Exact dimer ground states of a spin-(3/2, 3/2, 1) chain with one dimer and a lone spin per cell

Each cell n ∈ ℤ has spins aₙ, bₙ and cₙ of lengths 3/2, 3/2 and 1 (ħ = 1), in that order. With Tₙ = aₙ + bₙ,

H = D + λV, D = Σₙ 0.5 Tₙ², V = Σₙ [bₙ·Tₙ₊₁ + cₙ·Tₙ₊₁ + aₙ₊₁·Tₙ].

Singlets on these dimers have energy 0. Bracket the range −λ₋ ≤ λ ≤ λ₊ in which no state is lower.

Bounds are rounded outwards (lower ones down, upper ones up), but values after ≈ are rounded to the nearest. Percentages come from the printed bounds.

If C is a spin, or a sum of spins, outside a dimer of total spin T, and has length at most ℓ, then −r T²/2 ≤ C·T ≤ ℓ T²/2, with r = 1 for ℓ = ½ and ℓ + 1 otherwise, the triplet being the worst case. H ≥ 0 as long as each dimer's term in D pays for its terms in λV.

For λ > 0, the terms of V, grouped by dimer, obey (bₙ₋₁ + cₙ₋₁ + aₙ₊₁)·Tₙ ≥ −5 Tₙ²/2, so λ₊ ≥ 1/5.

Any state with ⟨λV⟩ < 0 wins once |λ| > ⟨D⟩/|⟨V⟩|. Trial states that gained little or nothing are left out. As a product state that repeats every two cells, couple b₁ + c₁ (spin 5/2) with a₂ to total spin 1, pointing down, so that ⟨b₁·a₂⟩ = −63/20, ⟨c₁·a₂⟩ = −21/10, ⟨bᶻ₁⟩ = −21/20, ⟨cᶻ₁⟩ = −7/10 and ⟨aᶻ₂⟩ = 3/4; likewise b₂ + c₂ with a₃, pointing up. Per cell this has ⟨D⟩ = 363/80 and ⟨V⟩ = −54/5, so λ₊ ≤ 121/288 ≈ 0.4201. The best state of a finite run, with singlets and unpolarized lone spins elsewhere, gives λ₊ ≤ 0.3420 on a₁…b₂ (total spin 0) and 0.3090 on c₁…b₃ (1). Matrix-product states of bond dimension χ give λ₊ ≤ 1.6598/5.5846 ≤ 0.2973 (χ = 4), 0.8222/3.2995 ≤ 0.2492 (χ = 8), 0.6447/2.6767 ≤ 0.2409 (χ = 16) and 0.6388/2.6665 ≤ 0.2396 (χ = 32). Sharing each term among its copies in a cluster, equally or optimally, gives these lower bounds on λ₊:

best cluster tried of each length | equal shares | optimized | short of 0.2396 by | time
a₁…b₂ | 0.1709 | 0.187 | 22% | 0.07 s
b₁…a₃ | 0.1999 | 0.1999 | 17% | 0.1 s
b₁…b₃ | 0.190 | 0.210 | 12% | 5 s

So 0.21 ≤ λ₊ ≤ 0.2396. The lower bound comes from the row b₁…b₃, and the upper from the state with χ = 32, by separate certificates that are not printed.

For λ < 0, the terms of −V, grouped by dimer, obey −(bₙ₋₁ + cₙ₋₁ + aₙ₊₁)·Tₙ ≥ −4 Tₙ²/2, so λ₋ ≥ 1/4. H is also the sum of the translates of

(1/6) T₁² + (1/3) T₂² + λ[b₁·T₂ + c₁·T₂ + a₂·T₁],

which on a₁…b₂ first turns negative at |λ| = 0.3578 for total spin 1, 0.2682 for 2, 0.3135 for 3 and 0.3615 for 4 (and no sooner for any other), so λ₋ ≥ 0.268.

As a product state that repeats every cell, point a₁, b₁, c₁ up. Per cell this has ⟨D⟩ = 6 and ⟨V⟩ = 12, so λ₋ ≤ 1/2. Finite runs give λ₋ ≤ 0.4357 on c₁…b₃ (total spin 3). Matrix-product states give λ₋ ≤ 1.6264/4.2592 ≤ 0.3819 (χ = 4), 0.8802/2.6537 ≤ 0.3317 (χ = 8), 0.5647/1.7799 ≤ 0.3173 (χ = 16) and 0.5995/1.9128 ≤ 0.3135 (χ = 32). The shares printed above for a₁…b₂ are rounded, so its optimized bound below is higher. Clusters give these lower bounds on λ₋:

best cluster tried of each length | equal shares | optimized | short of 0.3135 by | time
a₁…b₂ | 0.256 | 0.269 | 14% | 0.07 s
c₁…b₃ | 0.273 | 0.273 | 13% | 0.2 s
b₁…b₃ | 0.244 | 0.274 | 13% | 4 s

So 0.274 ≤ λ₋ ≤ 0.3135. The lower bound comes from the row b₁…b₃, and the upper from the state with χ = 32, by separate certificates that are not printed.